Exactly solvable pieces for the SU(3) Heisenberg model on the ruby lattice with the diameters of its hexagons, J = (1, 1, 1/4)

SU(3) spins, each with three colours, sit on the infinite ruby lattice with the diameters of its hexagons. Its 2D cell has six sites (A1 to A6), and A3(0,1) is A3 shifted by (0,1) cells. Each cell's 15 bonds form three symmetry classes:
class 1, J₁ = 1: A1–A4, A1–A5, A2–A3, A2–A6, A3–A6, A4–A5 (making triangles)
class 2, J₂ = 1: A1–A2, A1–A3(0,1), A2–A4(−1,0), A3–A5(−1,0), A4–A6(0,1), A5–A6 (making hexagons)
class 3, J₃ = 1/4: A1–A6(−1,1), A2–A5(−1,1), A3–A4(−1,−1) (diameters, making dimers)
H = Σ J Pᵢⱼ counts each bond once, and Pᵢⱼ swaps two sites' colours. Bound the ground-state energy per site, e.

Let pₖ be the mean of ⟨P⟩ over class k. The classes have 1, 1 and 1/2 bonds per site, so e = p₁ + p₂ + (1/8)p₃. An operator inequality on a small piece, averaged over its symmetry copies, constrains p₁, p₂ and p₃ in any state. Minimizing e under such constraints gives a lower bound. A piece's sites are numbered as listed. The sum C of all swaps within a set equals Σ (column − row) over the boxes of its Young diagram, which has at most three rows, and subsets' diagrams combine by the Littlewood–Richardson rule. Diagrams are given by row lengths, in the order of the C terms.

Single bonds allow −1 ≤ p₁, p₂, p₃ ≤ 1, so e ≥ −17/8, with the optimum p = (−1, −1, −1).

Stars.
(a) On the four-arm star {A1, A2, A4, A5, A3(0,1)}, P₁₂+P₁₃+P₁₄+P₁₅ = C(1…5) − C(2…5) has minimum −2, at [2,2,1] [2,2] (C = −2, 0) and [3,1,1] [3,1] (C = 0, 2), and next −1, at [4,1] [4] (C = 5, 6). Its bonds 1–3, 1–4 (class 1) and 1–2, 1–5 (class 2) give 2p₁ + 2p₂ ≥ −2, which the last optimum's −4 violates.
(b) On the five-arm star {A1, A2, A4, A5, A3(0,1), A6(−1,1)}, P₁₂+P₁₃+P₁₄+P₁₅+P₁₆ = C(1…6) − C(2…6) has minimum −2, at [3,2,1] [3,2] (C = 0, 2) and [4,1,1] [4,1] (C = 3, 5), and next −1, for example at [2³] [2,2,1] (C = −3, −2). Its bonds 1–3, 1–4 (class 1), 1–2, 1–5 (class 2) and 1–6 (class 3) give 2p₁ + 2p₂ + p₃ ≥ −2, which the last optimum's −5 violates.
By (a) and (b), e = (3/8)(2p₁ + 2p₂) + (1/8)(2p₁ + 2p₂ + p₃) ≥ −3/4 − 1/4 = −1, now at p = (0, −1, 0).

Simplices gain nothing, as p = (0, −1, 0) still satisfies the one inequality kept for these pieces: 3p₁ ≥ −3, from equal weights on the triangle {A1, A4, A5}.

Complete multipartite pieces.
(c) On the square {A1, A6, A2, A5} (opposite corners first), P₁₃+P₁₄+P₂₃+P₂₄ = C(1…4) − C(3,4) − C(1,2) has minimum −2, at [2,1,1] [2] [1,1] (C = −2, 1, −1) and [2,2] [2] [2] (C = 0, 1, 1), up to swapping like groups of sites, and next 0, for example at [2,1,1] [1,1] [1,1] (C = −2, −1, −1). Its bonds 1–4, 2–3 (class 1) and 1–3, 2–4 (class 2) give 2p₁ + 2p₂ ≥ −2, which the last optimum's −2 just meets.
They gain nothing, as p = (−1/2, −1/2, 0) has the same energy and satisfies the earlier ones and all 4 inequalities kept for these pieces. The others aren't listed here.

Pieces with weighted inner bonds gain nothing, as p = (−1/2, −1/2, 0) still satisfies all 7 inequalities kept for these pieces, which aren't listed here.

Trial states give upper bounds.
A group of n sites, antisymmetrized in n colours, has P = −1 inside. Between groups of n and m sites with s colours in common, ⟨P⟩ = s/(nm).
Colour {A1, A5} with 1,2, {A2, A4(−1,0)} with 2,3 and {A3, A6} with 1,3, and repeat in every cell. Then p₁ = (2 × (−1) + 4 × 1/4)/6 = −1/6, p₂ = (−1 + 5 × 1/4)/6 = 1/24 and p₃ = 1/4, so e ≤ −3/32 = −0.09375.
Colour {A1, A4, A5} with 1,2,3 and {A2, A3, A6} with 1,2,3, and repeat in every cell. Then p₁ = −1, p₂ = 1/3 and p₃ = 1/3, so e ≤ −5/8 = −0.625.
Random colours have e = 17/24, and the second state gains 4/3 on that.

Each row keeps the pieces above it, except in the last column. Gaps run from the exact fractions above to the −5/8 of the second state, relative to that gain.
pieces added | inequalities kept for these pieces (the strongest for each left side) | e ≥ | gap | e ≥ from these and single bonds
single bonds | 6 | −2.1250 | 113% | −2.1250
stars | 13 | −1.0000 | 28% | −1.0000
simplices | 1 | −1.0000 | 28% | −2.1250
complete multipartite pieces | 4 | −1.0000 | 28% | −1.1250
pieces with weighted inner bonds | 7 | −1.0000 | 28% | −2.1250
The last column also rests on:
  for complete multipartite pieces, e = (1/8)p₃ + (1/2)(2p₁ + 2p₂) ≥ −1/8 − 1 = −9/8
Of the inequalities kept in all rows together, 21 aren't printed above, as no bound in the table needs them.

So −1.0000 ≤ e ≤ −0.6250. The second state leaves slack 2/3 in (a) and 1 in (b). Multiplied by 3/8 and 1/8, that is 67% and 33% of the gap of 3/8. With e ≤ −5/8, single bonds and the lettered inequalities force p₁ ≤ 0.500; p₂ ≤ 0.500.

Varying J₃ alone needs no new inequality. The bound is then a broken line:
J₃ | optimal p | e ≥
0 to 1 | (−1/2, −1/2, 0) | −1
1 to 2 | (−1/2, 0, −1) | −1/2 − (1/2)J₃